A moment hierarchy for spins 1/2 on a polyhedron of 14 triangles and 9 quadrilaterals

All 18 sites have spin s = 1/2. H = Σ J Sᵢ·Sⱼ over 39 bonds:
J = 1 on the path 1–2–…–18, 1–4, 1–5, 2–6, 2–14, 2–16, 3–14, 4–9, 4–13, 5–8, 5–9, 6–8, 6–17, 7–18, 8–11, 9–11, 10–13, 11–18, 12–15, 13–15, 14–16, 15–18, 16–18
It has 262,144 states and 6 site symmetries. Enclose its ground-state energy E₀.

Bounds are rounded outwards (lower ones down, upper ones up). Gaps and percentages come from the printed bounds.

Luttinger–Tisza. As a matrix, J + diag(μ) ⪰ 0 for μ = 2.5 on {1,3,7,10,12,17}, 3.49 on {2,4,6,11,13,18} and 2.59 on {5,8,9,14,15,16}. Then H + ½Σ μSᵢ² is a sum of squares, and E₀ ≥ −½Σ μ s(s+1) = −½(6×2.5×0.75 + 6×3.49×0.75 + 6×2.59×0.75) ≥ −19.305. With s² instead, unentangled states have ⟨H⟩ ≥ −6.435.

Or split H into solvable pieces and their symmetry images, and add up the minima. S(A) sums the spins on the sites A:
  0.5 S₂·S(1,6,16) ≥ −0.5×(1/2)×(3/2 + 1) = −0.625 [6 images]
  0.5 S(1,4,5)² ≥ 0.5×(1/2)×(3/2) = 0.375; likewise S(2,3,14)², S(6,7,8)², S(9,10,11)², S(12,13,15)² and S(16,17,18)²
  0.5 S₂·S(1,16) ≥ −0.5×(1/2)×(1 + 1) = −0.5; likewise S₄·S(3,9), S₆·S(5,17), S₁₁·S(8,12), S₁₃·S(10,14) and S₁₈·S(7,15)
  0.5 S(5,8,9)² ≥ 0.5×(1/2)×(3/2) = 0.375; likewise S(14,15,16)²
Pairs in several pieces get their full J: 2×0.5 = 1 on 1–2, 2–6, 2–16 (and pairs equivalent by symmetry). Subtract the squares' s(s+1) terms, 12×0.75 = 9. So E₀ ≥ −6×0.625 + 6×0.375 − 6×0.5 + 2×0.375 − 9 = −12.75. Luttinger–Tisza's optimum would make 0.5 S₂·S(1,6,16) ≈ −1.09, below its minimum.

Singlets on 1–5, 2–16, 3–14, 4–13, 6–17, 7–18, 8–11, 9–10, 12–15 give E₀ ≤ −9×0.75 = −6.75.

Matrix-product states of spin 0 keeping 10, 30, 100 and 126 multiplets (2 s) certify E₀ ≤ −9.847, −10.166, −10.185 and −10.185. From below, minimize ⟨H⟩ over moments that obey ⟨O†O⟩ ≥ 0 for O in a growing span of operators, and two commutator conditions that any ground state meets. Quadratics are Sᵢ·Sⱼ, Sᵢ×Sⱼ and the symmetric traceless tensors SᵢᵃSⱼᵇ. Gaps are relative to the best trial energy, −10.185:
  the identity and the 18 spins, which is Luttinger–Tisza with the best μ (30 moments, <0.1 s): E₀ ≥ −19.272, gap 89%
  + quadratics on the 39 bonds (348 moments, 0.2 s): E₀ ≥ −10.825, gap 6.3%
  + quadratics on 105 pairs within distance 2 (1458 moments, 4 s): E₀ ≥ −10.633, gap 4.4%
  + quadratics on all 153 pairs (1614 moments, 7 s): E₀ ≥ −10.498, gap 3.1%
  + ⟨[H, Sᵢ·Sⱼ×Sₖ]⟩ = 0 (1614 moments, 7 s): E₀ ≥ −10.466, gap 2.8%
  + ⟨[O†, [H, O]]⟩ ≥ 0 (1614 moments, 30 s): E₀ ≥ −10.413, gap 2.2%
So −0.5785 ≤ E₀/18 ≤ −0.5658. Entanglement gains at least −6.435 + 10.185 = 3.75, and the enclosure's width, 0.228, is 6.1% of that.

The quadratics gain 8.774 in reaching −10.498. That bound falls to −10.652 (2% of the gain lost) without Sᵢ·Sⱼ, falls to −10.605 (1% of the gain lost) without Sᵢ×Sⱼ and falls to −10.512 (under 1% of the gain lost) without the tensors.

Uncertified mean ⟨Sᵢ·Sⱼ⟩ in the last relaxation (trial state in brackets), for 48 of the 153 pairs:
  distance 1: −0.407 (−0.399) on 6 pairs like 1–2, −0.243 (−0.210) on 6 pairs like 1–4, −0.422 (−0.441) on 6 pairs like 1–5, −0.334 (−0.350) on 3 pairs like 2–6, 0.053 (0.067) on 6 pairs like 2–14, −0.352 (−0.363) on 6 pairs like 2–16, −0.198 (−0.177) on 6 pairs like 5–8
  distance 2: 0.145 (0.131) on 3 pairs like 1–3
  distance 3: −0.106 (−0.104) on 6 pairs like 1–7
The pieces' gap of 25% arises as the trial state's unrounded correlations give 0.5 S₂·S(1,6,16) ≈ −0.56 against −0.625, 0.5 S(1,4,5)² ≈ 0.54 against 0.375, 0.5 S₂·S(1,16) ≈ −0.38 against −0.5 and 0.5 S(5,8,9)² ≈ 0.59 against 0.375.

With ⟨H⟩ at most the trial energy, quadratics and commutators certify that in any ground state ⟨Sᵢ·Sⱼ⟩, averaged over the 6 pairs like 2–14, is in [−0.094, 0.142], which leaves its sign open. Likewise S(S+1) ≤ 1.6, so the total spin is 0.